Bounds on the spread of a 8a′ hole in H₂CPH

H₂CPH has a symmetric H₂C–P unit in the yz plane, with z pointing from C to P, and H′ turned about z by τ from the +y side. It has C–H = 1.10 Å, C–P = 1.67 Å, P–H′ = 1.44 Å, ∠HCP = 122°, ∠CPH′ = 97° and τ = 0°. Ĥ is the Coulomb Hamiltonian of 8 electrons (16 more are frozen) in 8 orbitals: 8a′² 9a′² 10a′² 2a″² of Hartree–Fock (RHF) in cc-pVDZ, and the lowest 4 of the 5 virtual combinations closest to the STO-3G space. Its rounded integrals define a finite-basis problem, not the continuum one. Energies are in eV, with totals counted from E(RHF) = −380.309 Eh. The Fock levels are 8a′ −16.51 (49% on C), 9a′ −14.12 (34% on C), 10a′ −10.70 (75% on P), 2a″ −9.76, 3a″ 5.03, 11a′ 10.93 (52% on P), 12a′ 14.80 (39% on C) and 13a′ 17.44 (46% on C). Percentages are uncertified weights of orbitals on sets of like atoms and, below, of vectors in excitations i → a of the RHF determinant (only the largest are listed).

ψ is the lowest of 924 ¹A′ states (in Cs). An electron is suddenly removed from 8a′. Bound the probability F(t) that the ion is left less than t above ψ, from k Lanczos steps on the normalized hole state. Their diagonal and off-diagonal elements a_k and b_k are fixed by its first 2k energy moments (ψ comes from an untimed, verified diagonalization). Bounds are rounded outwards. Widths are taken from the printed bounds; other table entries, intermediate steps and diagnostics use unrounded values.

The 8a′ spin orbital has occupation 0.9963, and its hole spreads over 1204 ²A′ states with mean a₁ = 16.538, against Koopmans' 16.51. The variance, b₁² = 4.256², is 34% 8a′ 2a″ → 3a″, 18% 8a′ 9a′ → 13a′ and 7.7% 10a′ 2a″ → 3a″. By Cantelli, F(9) ≤ 4.256²/(4.256² + 7.538²) ≈ 0.242 and F(33) ≥ 16.462²/(4.256² + 16.462²) ≈ 0.937.

With a₂ = 33.967 and b₂ = 9.134, the orthonormal polynomials at t = 21 are p₁ = 4.462/4.256 = 1.0484 and p₂ = (−12.967×1.0484 − 4.256)/9.134 = −1.9543. So a line at 21 can hold at most 1/(1 + 1.0484² + 1.9543²) ≈ 0.169. It does so when the Lanczos matrix is extended to 3×3 with the diagonal element 21 − 9.134×1.0484/(−1.9543) ≈ 25.9, which gives the rounded weights 0.8088 at 14.9, 0.1690 at 21 and 0.0222 at 40.5. By the Chebyshev–Markov–Stieltjes inequalities, its weight below t, without and with that line, encloses the true one: F(21) is in [0.808, 0.978]. No gap is needed.

The chain goes on with (a, b) = (38.7, 15.2), (47.7, 16.4), …, and 32 steps take 18 ms. The table bounds F(t), and its last row the most that any cell of a fine partition of the energy axis can hold:
t | k = 1 | k = 2 | k = 4 | k = 8 | k = 16 | k = 32
9 | [0, 0.242] | [0, 0.044] | [0, 0.004] | [0, 0.001] | [0, 0.001] | [0, 0.001]
13 | [0, 0.592] | [0, 0.266] | [0, 0.066] | [0, 0.017] | [0, 0.011] | [0, 0.001]
15 | [0, 0.885] | [0, 0.826] | [0, 0.771] | [0, 0.751] | [0.003, 0.689] | [0.055, 0.061]
17 | [0.011, 1] | [0.284, 0.971] | [0.635, 0.936] | [0.714, 0.918] | [0.789, 0.899] | [0.874, 0.876]
19 | [0.250, 1] | [0.674, 0.975] | [0.809, 0.949] | [0.831, 0.937] | [0.865, 0.915] | [0.874, 0.877]
21 | [0.523, 1] | [0.808, 0.978] | [0.856, 0.963] | [0.873, 0.952] | [0.884, 0.941] | [0.915, 0.917]
25 | [0.798, 1] | [0.892, 0.986] | [0.900, 0.981] | [0.919, 0.974] | [0.935, 0.968] | [0.956, 0.962]
33 | [0.937, 1] | [0.939, 1] | [0.958, 0.995] | [0.964, 0.990] | [0.968, 0.986] | [0.974, 0.981]
any one line | ≤ 1 | ≤ 0.97 | ≤ 0.92 | ≤ 0.86 | ≤ 0.81 | ≤ 0.65

Diagonalization (uncertified) finds the main lines 0.056 at 13.96 (86% 9a′ hole), 0.64 at 15.16 (62% 8a′ hole), 0.18 at 15.93 (77% 10a′ 2a″ → 3a″) and 0.041 at 19.47 (73% 10a′ 2a″ → 3a″). By k = 32, at least 35% of the 8a′ hole is provably outside its strongest line.

For each hole, the same bounds on F at a window's two ends bound the weight in it:
hole | occupation | a₁ | b₁ | k | heaviest Ritz line | window | weight in it
8a′ | 0.996 | 16.54 | 4.26 | 32 | 0.640 at 15.16 | 13 to 17 | [0.874, 0.876]
9a′ | 0.991 | 14.35 | 2.37 | 32 | 0.913 at 13.96 | 12 to 16 | [0.971, 0.979]
10a′ | 0.992 | 10.89 | 3.13 | 32 | 0.960 at 10.33 | 8 to 12 | [0.959, 0.961]
2a″ | 0.964 | 10.47 | 2.41 | 32 | 0.981 at 10.17 | 8 to 12 | [0.981, 0.982]